A one-dimensional cluster A₃BC with contact forces

The real line holds three bosons A of mass 5, one particle B of mass 2 and one particle C of mass 5. H = Σpᵢ²/2mᵢ + Σgᵢⱼδ(xᵢ − xⱼ) over ten pairs (ħ = 1), where g(AA) = −1, g(AB) = 0, g(AC) = −2 and g(BC) = −2. Is A₃BC stable, and where is the bottom E of its spectrum?

Decimal bounds, including those on the margin of stability, are rounded outwards (lower ones down, upper ones up). Percentages come from the printed bounds.

A pair of reduced mass μ has the cusp exp(−κ|x|), with κ = −μg: κ(AA) = 1 × 5/2 = 5/2, κ(AB) = 0 × 10/7 = 0, κ(AC) = 2 × 5/2 = 5 and κ(BC) = 2 × 10/7 = 20/7. So A₂ is bound at −½ × 5/2 × 1 = −5/4, AC is bound at −½ × 5 × 2 = −5 and BC is bound at −½ × 20/7 × 2 = −20/7.

Hall–Post: the internal kinetic energy is the sum of the pairs' relative ones with weights (mᵢ + mⱼ)/22, and each weight divides that pair's energy. That gives E ≥ −3 × (5/4)/(5/11) − 3 × 5/(5/11) − (20/7)/(7/22) = −9845/196 ≥ −50.2296.

Barta: E is at least the least Hψ/ψ of any positive ψ. The product ψ of the ten cusps cancels every δ, and decays in each gap at the rate a = Σκ of the pairs spanning it. With vᵢ = −∂ᵢ ln ψ/mᵢ, the ten orderings up to reflection have
ordering | a | v | Hψ/ψ = −Σ½mv² | probability, rounded to sum to 1
AAABC | 10, 15, 15, 125/7 | −2, −1, 0, −10/7, 25/7 | −325/7 | 0.0320
AAACB | 10, 15, 15, 20/7 | −2, −1, 0, 17/7, 10/7 | −205/7 | 0.2000
AABAC | 10, 15, 125/7, 125/7 | −2, −1, −10/7, 0, 25/7 | −325/7 | 0.0269
AABCA | 10, 15, 125/7, 10 | −2, −1, −10/7, 11/7, 2 | −215/7 | 0.0480
AACAB | 10, 15, 90/7, 20/7 | −2, −1, 3/7, 2, 10/7 | −25 | 0.2333
AACBA | 10, 15, 90/7, 10 | −2, −1, 3/7, 10/7, 2 | −25 | 0.0667
ABAAC | 10, 90/7, 125/7, 125/7 | −2, −10/7, −1, 0, 25/7 | −325/7 | 0.0313
ABACA | 10, 90/7, 125/7, 10 | −2, −10/7, −1, 11/7, 2 | −215/7 | 0.0560
ACAAB | 10, 125/7, 90/7, 20/7 | −2, −11/7, 1, 2, 10/7 | −215/7 | 0.1960
BAAAC | 20/7, 90/7, 125/7, 125/7 | −10/7, −2, −1, 0, 25/7 | −325/7 | 0.1098
The least value, in AAABC, AABAC, ABAAC and BAAAC, proves E ≥ −325/7 ≥ −46.4286. The probabilities go as 1/Πa, and averaging with their unrounded values gives E ≤ −223/7 ≤ −31.8571.

The v need not be a gradient. Squaring ∂ᵢ + mᵢvᵢ proves E ≥ −max Σ½mv² whenever the separation speeds of two neighbours, before and after their exchange, add up to at least −2g: 2 for AA, 0 for AB, 4 for AC and 4 for BC. The optimum rounds to this, with v reversed and negated in mirror images.
ordering | v | Σ½mv²
AAABC | −1.81, −0.81, 0.19, −1.18, 2.92 | 32.62915
AAACB | −2.09, −1.09, −0.09, 2.35, 2.25 | 32.7795
AABAC | −1.8, −0.8, −1.22, 0.15, 2.93 | 32.7069
AABCA | −2, −1, −1.48, 1.19, 2.41 | 32.7509
AACAB | −2.25, −1.25, 0.62, 2.18, 1.79 | 32.6086
AACBA | −2.24, −1.24, 0.51, 1.84, 2.23 | 32.8561
ABAAC | −1.73, −1.27, −0.85, 0.15, 2.95 | 32.7139
ABACA | −1.96, −1.53, −1.05, 1.2, 2.4 | 32.70115
ACAAB | −2.44, −1.15, 0.98, 1.98, 1.55 | 32.79475
BAAAC | −1.33, −1.79, −0.79, 0.21, 2.92 | 32.76565
In AACAB, for instance, AA has 2 × 1 = 2, AC has 1.87 + 2.13 = 4 with ACAAB, CA has 1.56 + 2.44 = 4 with AAACB and AB has −0.39 + 0.39 = 0 with AACBA. Hence E ≥ −32.8561.

For an upper bound, let the rate in a gap depend freely on the two groups that it separates: a = 10.7 for A–A₂BC, 3.4 for B–A₃C, 15.9 for C–A₃B, 15.9 for A₂–ABC, 13.3 for AB–A₂C, 17.5 for AC–A₂B and 15.3 for BC–A₃.
ordering | probability | v | Σ½mv² | contacts Σga
AAABC | 0.0389 | −2.14, −1.04, 0.12, −0.3, 3.18 | 39.56 | −10.7 − 15.9 − 31.8 = −58.4
AAACB | 0.1819 | −2.14, −1.04, 0.12, 2.38, 1.7 | 31.24 | −10.7 − 15.9 − 30.6 − 6.8 = −64
AABAC | 0.0340 | −2.14, −1.04, −0.8, 0.32, 3.18 | 40.33 | −10.7 − 31.8 = −42.5
AABCA | 0.0505 | −2.14, −1.04, −0.8, 1.36, 2.14 | 30.87 | −10.7 − 35 − 21.4 = −67.1
AACAB | 0.2092 | −2.14, −1.04, 0.52, 1.98, 1.7 | 27.52 | −10.7 − 31.8 − 26.6 = −69.1
AACBA | 0.0665 | −2.14, −1.04, 0.52, 1.3, 2.14 | 27.97 | −10.7 − 31.8 − 26.6 = −69.1
ABAAC | 0.0406 | −2.14, −1.3, −0.84, 0.32, 3.18 | 40.44 | −17.5 − 31.8 = −49.3
ABACA | 0.0604 | −2.14, −1.3, −0.84, 1.36, 2.14 | 30.98 | −35 − 21.4 = −56.4
ACAAB | 0.1901 | −2.14, −1.36, 0.84, 1.98, 1.7 | 30.53 | −21.4 − 35 − 13.3 = −69.7
BAAAC | 0.1279 | −1.7, −1.98, −0.84, 0.32, 3.18 | 39.99 | −13.3 − 17.5 − 31.8 = −62.6
The unrounded entries give E ≤ −32.2615, and sums of 3, 8 and 24 such functions, with identical particles told apart and then symmetrized, give −32.3272, −32.4155 and −32.4393 (4.2 s).

Against E ≤ −32.4393, relative gaps are 55% for Hall–Post, 43% for Barta and 0.90% for the unrounded v, whose bound is −32.7328 (90 ms). Uncertified, the optimum's multipliers (and the trial state) give probability 0.187 (0.200) to AACAB, 0.184 (0.189) to ACAAB and 0.167 (0.175) to AAACB, the trial state's three likeliest orderings, while ⟨δ⟩ is 5.50 (5.60) for AA, 2.37 (2.45) for AB, 7.06 (6.97) for AC and 3.29 (3.13) for BC.

The same bound on the fragments gives thresholds of at least −29.3000 for B + A₃C, at least −17.6781 for A + A₂BC, at least −14.3640 for AB + A₂C, at least −9.3888 for A₂ + ABC, −55/7 for BC + A₃, at least −6.2501 for AC + A₂B and at least −5.0001 for C + A₃B. So A₃BC is stable, by at least 3.1393, or about 9.7% of |E|.